A two-electron ZnSe quantum dot in a magnetic field

Two electrons move in a continuous plane with ħω₀ = 1 meV of parabolic confinement and a perpendicular field of 0.3 T. ZnSe is modelled by one band with m* = 0.16, dielectric constant 9 and |g*| = 1.1, taking 1 hartree = 27211.4 meV and μ_B = 0.057884 meV/T as exact. Is the ground state a singlet or a triplet?

Bounds on ε, on energies and on the fields at which levels change order are rounded outwards (lower ones down, upper ones up). Percentages come from the printed bounds.

In meV, ½ħω_c = 0.057884 × 0.3/0.16 = 0.10853250, ħω = √(1² + 0.10853250²) = 1.0058724, and the effective hartree is 27211.4 × 0.16/9² = 53.750914. So the relative motion is p² + r²/4 + λ/r with λ = √(53.750914/1.0058724) = 7.3100691. If λ/r raises its lowest level of angular momentum m by ε, the energy is 1.0058724(2 + m + ε) − 0.10853250m, less 1.1 × 0.057884 × 0.3 = 0.01910172 for the triplets of odd m. Only m ≥ 0 can win.

In the free state, Bazley gives ε ≥ min(λ/⟨r⟩, 2), and first order ε ≤ λ⟨r⟩/(2m + 1). The tangent 1/r ≥ 3/2a − r²/2a³ leaves an oscillator.
m | ⟨r⟩ | Bazley | a | tangent | first order
0 | √(π/2) | 2.000 | 2.5 | 4.3860 + 1(√0.0643 − 1), so 3.639 | 9.162
1 | (3/2)√(π/2) | 2.000 | 2.7 | 4.0611 + 2(√0.2572 − 1), so 3.075 | 4.581
2 | (15/8)√(π/2) | 2.000 | 3 | 3.6550 + 3(√0.4585 − 1), so 2.686 | 3.436

Now let f be that state times n powers of r. Rayleigh–Ritz gives upper bounds, and the inner projection λ/r ≥ λ|g⟩⟨g|r|g⟩⁻¹⟨g|, on the functions g = (free Hamiltonian − energy)f, gives lower ones.
m | at λ = 0 | simple bounds | n = 8
0 | 2.012 | [5.672, 11.228] | [6.37659, 6.37660]
1 | 2.890 | [5.983, 7.498] | [6.42980, 6.42981]
2 | 3.806 | [6.508, 7.263] | [6.80552, 6.80553]
The tangent at a = 3.3 puts m = 3 above 7.102 even with the Zeeman term, and rises by about 0.67 for each further m. So the ground state is the m = 0 singlet, with the m = 1 triplet 0.05320 to 0.05322 meV higher. Of the listed m, the simple bounds would leave m = 0, 1 and 2 open.

The first five m have these energies at other fields, where a higher m may lie lower.
B (T) | ħω | λ | m = 0 | m = 1 | m = 2 | m = 3 | m = 4
0 | √(1 + 0²) = 1.000 | 7.332 | [6.348, 6.349] | [6.527, 6.528] | [6.989, 6.990] | [7.621, 7.622] | [8.356, 8.357]
0.075 | √(1 + 0.027133²) = 1.0004 | 7.330 | [6.349, 6.350] | [6.497, 6.498] | [6.937, 6.938] | [7.538, 7.539] | [8.250, 8.251]
0.15 | √(1 + 0.054266²) = 1.0015 | 7.326 | [6.355, 6.356] | [6.471, 6.472] | [6.889, 6.890] | [7.458, 7.459] | [8.149, 8.150]
0.45 | √(1 + 0.1628²) = 1.013 | 7.284 | [6.411, 6.412] | [6.403, 6.404] | [6.738, 6.739] | [7.189, 7.190] | [7.800, 7.801]
0.6 | √(1 + 0.21707²) = 1.0233 | 7.248 | [6.460, 6.461] | [6.390, 6.391] | [6.686, 6.687] | [7.081, 7.082] | [7.656, 7.657]
0.9 | √(1 + 0.32560²) = 1.0517 | 7.149 | [6.597, 6.598] | [6.406, 6.407] | [6.629, 6.630] | [6.918, 6.919] | [7.427, 7.428]

These selected pairs of levels provably change order:
m | n | between (T) | width/upper end | time
0 and 1 | 2 | not resolved | – | –
0 and 1 | 3 | 0.29 and 1.09 | 73% | 0.35 s
0 and 1 | 4 | 0.4255 and 0.4322 | 1.6% | 0.24 s
0 and 1 | 6 | 0.42853 and 0.42854 | 0.0023% | 0.18 s
1 and 3 | 8 | 1.91785 and 1.91786 | 0.00052% | 0.24 s
1 and 2 | 8 | 2.02863 and 2.02864 | 0.00049% | 0.26 s